Effective mass along ∇x from the ground state's density, in a rectangular lattice with plane group p2gg

In the infinite continuum, H = −∇² + (∇²√ρ)/√ρ has ground state √ρ, where

ρ = 1 + 0.4 C₁ − 0.5 C₂ − 0.4 C₃
C₁ = cos x cos y
C₂ = cos 2x
C₃ = sin 2x sin y

The coordinates are the phases of the reciprocal basis vectors, in which ∇² = ∂x² + 0.75∂y². For small k along ∇x the lowest band is φ|k|². Bound φ = m/m*, which is also a mean-field condensate's superfluid fraction at this density.

Bounds are rounded outwards (lower ones down, upper ones up). Percentages come from the printed numbers.

For periodic u, the state √ρ exp(iκ(x + u)) has energy κ²J, where J = ⟨ρ|∇(x + u)|²⟩ is a mean over the cell. The best u is exact to order κ², so φ = min J. Subdividing the cell proves 0.09 ≤ ρ ≤ 1.68, so φ ≥ 0.09. By Cauchy–Schwarz, any conserved current also gives a lower bound. A uniform one gives φ ≥ 1/⟨1/ρ⟩ ≥ 0.65, and straight streamlines (Leggett) the mean of each line's harmonic mean, φ ≥ 0.65. At fixed x, ρ averages to 1 − 0.5 cos 2x, so the best u(x) gives the harmonic mean of that, φ ≤ 0.87.

Any u has a residual r = ∇·ρ∇(x + u), and correcting it would lower J by exactly ⟨r (−∇·ρ∇)⁻¹ r⟩. Replacing ρ there by its extremes puts the minimum between J − R/0.09 and J − R/1.68, where R = ⟨r (−∇²)⁻¹ r⟩. These eleven waves are needed, with −∇²f = tf:

wave | t | mean square
f₁ = sin x cos y | 1.75 | 1/4
f₂ = sin 2x | 4 | 1/2
f₃ = cos 2x sin y | 4.75 | 1/4
f₄ = sin y | 0.75 | 1/2
f₅ = cos x sin 2y | 4 | 1/4
f₆ = sin 2x cos 2y | 7 | 1/4
f₇ = sin 3x cos y | 9.75 | 1/4
f₈ = cos 3x sin 2y | 12 | 1/4
f₉ = sin 4x | 16 | 1/2
f₁₀ = cos 4x sin y | 16.75 | 1/4
f₁₁ = sin 4x cos 2y | 19 | 1/4

∇x·∇C₁ = −f₁, ∇x·∇C₂ = −2 f₂ and ∇x·∇C₃ = 2 f₃. So u = 0 has r = −0.4 f₁ + f₂ − 0.8 f₃ and R = 0.4²×(1/4)/1.75 + 1²×(1/2)/4 + 0.8²×(1/4)/4.75 ≈ 0.1815, giving −1.02 ≤ φ ≤ 0.90, which gains nothing from below. Next vary u in f₁, f₂ and f₃.

−∇·(C₁∇f₁) = (1/2) f₂ + (7/8) f₆
−∇·(C₂∇f₁) = (1/8) f₁ + (15/8) f₇
−∇·(C₃∇f₁) = (1/8) f₅ − (9/8) f₈
−∇·(C₁∇f₂) = f₁ + 3 f₇
−∇·(C₂∇f₂) = 4 f₉
−∇·(C₃∇f₂) = −4 f₁₀
−∇·(C₁∇f₃) = (7/8) f₅ + (15/8) f₈
−∇·(C₂∇f₃) = (3/8) f₄ + (35/8) f₁₀
−∇·(C₃∇f₃) = 2 f₉ − (19/8) f₁₁

With coefficients c₁, c₂ and c₃, J = 1 + 0.2 c₁ − c₂ + 0.4 c₃ + 0.421875 c₁² + 0.2 c₁c₂ + 2 c₂² + 1.1875 c₃². Near its minimum, u = −0.3 f₁ + 0.26 f₂ − 0.17 f₃ has J ≈ 0.804 and
r = 0.00225 f₁ + 0.02 f₂ + 0.0075 f₃ − 0.031875 f₄ + 0.0445 f₅ + 0.105 f₆ − 0.59325 f₇ + 0.2625 f₈ + 0.384 f₉ − 0.787875 f₁₀ + 0.1615 f₁₁.
Then R ≈ 0.0259 (its largest parts being 36% from f₁₀, 35% from f₇ and 18% from f₉), so 0.51 ≤ φ ≤ 0.79. The best u has the symmetry of ∇x·∇ρ, and all such waves up to a cutoff give:

symmetrized waves in u | J ≤ | φ ≥ | φ ≤ | width/(1 − φ) | time
5 with t ≤ 4.75 | 0.81 | 0.51 | 0.79 | 114% | 0.9 ms
11 with t ≤ 12 | 0.79 | 0.55 | 0.78 | 94% | 0.8 ms
27 with t ≤ 28 | 0.763 | 0.716 | 0.761 | 18% | 0.8 ms
61 with t ≤ 64.75 | 0.7562 | 0.7472 | 0.7557 | 3.5% | 1 ms
136 with t ≤ 148 | 0.75458 | 0.75384 | 0.75454 | 0.29% | 2 ms
300 with t ≤ 331 | 0.754436 | 0.754414 | 0.754435 | 0.0086% | 5 ms
448 with t ≤ 493.75 | 0.7544315 | 0.7544294 | 0.7544314 | 0.00081% | 13 ms

So 1.3255015 ≤ m*/m ≤ 1.3255051. Second order in ρ − 1 gives 1 − 0.1815, which is provably too high, by about 26% of 1 − φ. Along ∇y, φ lies in [0.971, 0.972], so that direction is lighter.

Changing the modulation gives:

ρ | second order | certified φ
1 + 0.2 C₁ − 0.25 C₂ − 0.2 C₃ | 0.955 | [0.951, 0.952]
1 − 0.2 C₁ + 0.25 C₂ + 0.2 C₃ | 0.955 | [0.954, 0.955]
1 − 0.5 C₂ − 0.4 C₃ | 0.841 | [0.824, 0.825]
1 + 0.4 C₁ − 0.4 C₃ | 0.943 | [0.940, 0.941]
1 + 0.4 C₁ − 0.5 C₂ | 0.852 | [0.803, 0.804]